Extinction rate of a population with dormancy

Each site of an infinite chain is empty (0) or holds a particle (active, A, or dormant, D). Strings of adjacent sites change as follows:
A → 0 at rate 1
A → D at rate 0.25
D → A at rate 1.5
A0 → AA and 0A → AA at rate 0.25 each
Bound the gap α above the empty state: the supremum of the rates at which the mean particle number decays exponentially from every finite start.

Bounds are rounded outwards (lower ones down, upper ones up). Percentages come from the printed bounds.

Let [w] count the occurrences of a pattern w, with * for any site, and let a prime denote the expected rate of change. Empty sites can be eliminated, as in [A0] = [A] − [AA] − [AD]. Then
[A]′ = −0.75[A] + 1.5[D] − 0.5[AA] − 0.25[AD] − 0.25[DA]
[D]′ = 0.25[A] − 1.5[D]
[AA]′ = 0.5[A] − 3[AA] + 1.25[AD] + 1.25[DA] + 0.5[A*A] − 0.5[AAA] − 0.5[ADA]
[AD]′ = 0.25[AA] − 2.75[AD] + 1.5[DD] + 0.25[A*D] − 0.25[AAD] − 0.25[ADD]
[DA]′ = 0.25[AA] − 2.75[DA] + 1.5[DD] + 0.25[D*A] − 0.25[DAA] − 0.25[DDA]
[DD]′ = 0.25[AD] + 0.25[DA] − 3[DD]

Lower bounds. These equations need not close. It is enough to find a combination F, at least a multiple of the particle number, with F′ ≤ −γF in every finite configuration; then α ≥ γ.
- F = 11[A] + 15[D] has F′ = −4.5[A] − 6[D] − 5.5[AA] − 2.75[AD] − 2.75[DA]. On the configurations A, D, AA, AD, DA, DD, −F′/F is 0.41, 0.40, 0.66, 0.51, 0.51, 0.40. In general −F′ − 0.4F = 0.1[A] + 5.5[AA] + 2.75[AD] + 2.75[DA] ≥ 0, so α ≥ 0.4.
- F = 4[A] + 6[D] − [AA] − [AD] − [DA] − [DD] = 3[A] + 5[D] + [0A] + [0D] has F′ = −2[A] − 3[D] + 0.5[AA] + 0.25[AD] + 0.25[DA] − 0.5[A*A] − 0.25[A*D] + 0.5[AAA] + 0.25[AAD] + 0.5[ADA] + 0.25[ADD] − 0.25[D*A] + 0.25[DAA] + 0.25[DDA]. On the configurations A, D, AA, AD, DA, DD, −F′/F is 0.50, 0.50, 0.50, 0.53, 0.53, 0.55. In general −F′ − 0.5F = 0.25[AD] + 0.25[DA] + 0.5[DD] + 0.5[A0A] + 0.25[A0D] + 0.25[D0A] ≥ 0, so α ≥ 0.5.

Upper bounds. Ending the process once its particles span more than 2 sites only speeds the decay. The shapes A, D, AA, AD, DA, DD then have the generator G = [[−1.75,0.25,0.5,0,0,0], [1.5,−1.5,0,0,0,0], [2,0,−3,0.25,0.25,0], [0,1,1.5,−3,0,0.25], [0,1,1.5,0,−3,0.25], [0,0,0,1.5,1.5,−3]]. The vector f = (17, 31, 21, 31, 31, 40) has −Gf = (11.5, 21, 13.5, 20.5, 20.5, 27) ≤ 0.678f, so α ≤ 0.678. Widths 1, 2, 3, 5, 7 with f optimized give 1.01, 0.671, 0.563, 0.5133, 0.50728 (the last in 2 s).

An F with F′ ≥ −γF likewise gives α ≤ γ. Linear programs over the patterns up to each length, verified in integers, give:
length | α ≥ | α ≤ | seconds
1 | 0.406 | 0.750 | 0.2
2 | 0.5033 | 0.565 | 0.2
3 | 0.5062 | 0.525 | 0.3
4 | 0.50646 | 0.5122 | 0.8
5 | 0.50649 | 0.5084 | 9.6

So 0.50649 ≤ α ≤ 0.50728, a width of 0.16% of the upper bound. Counts of single sites reach 80% of the upper bound.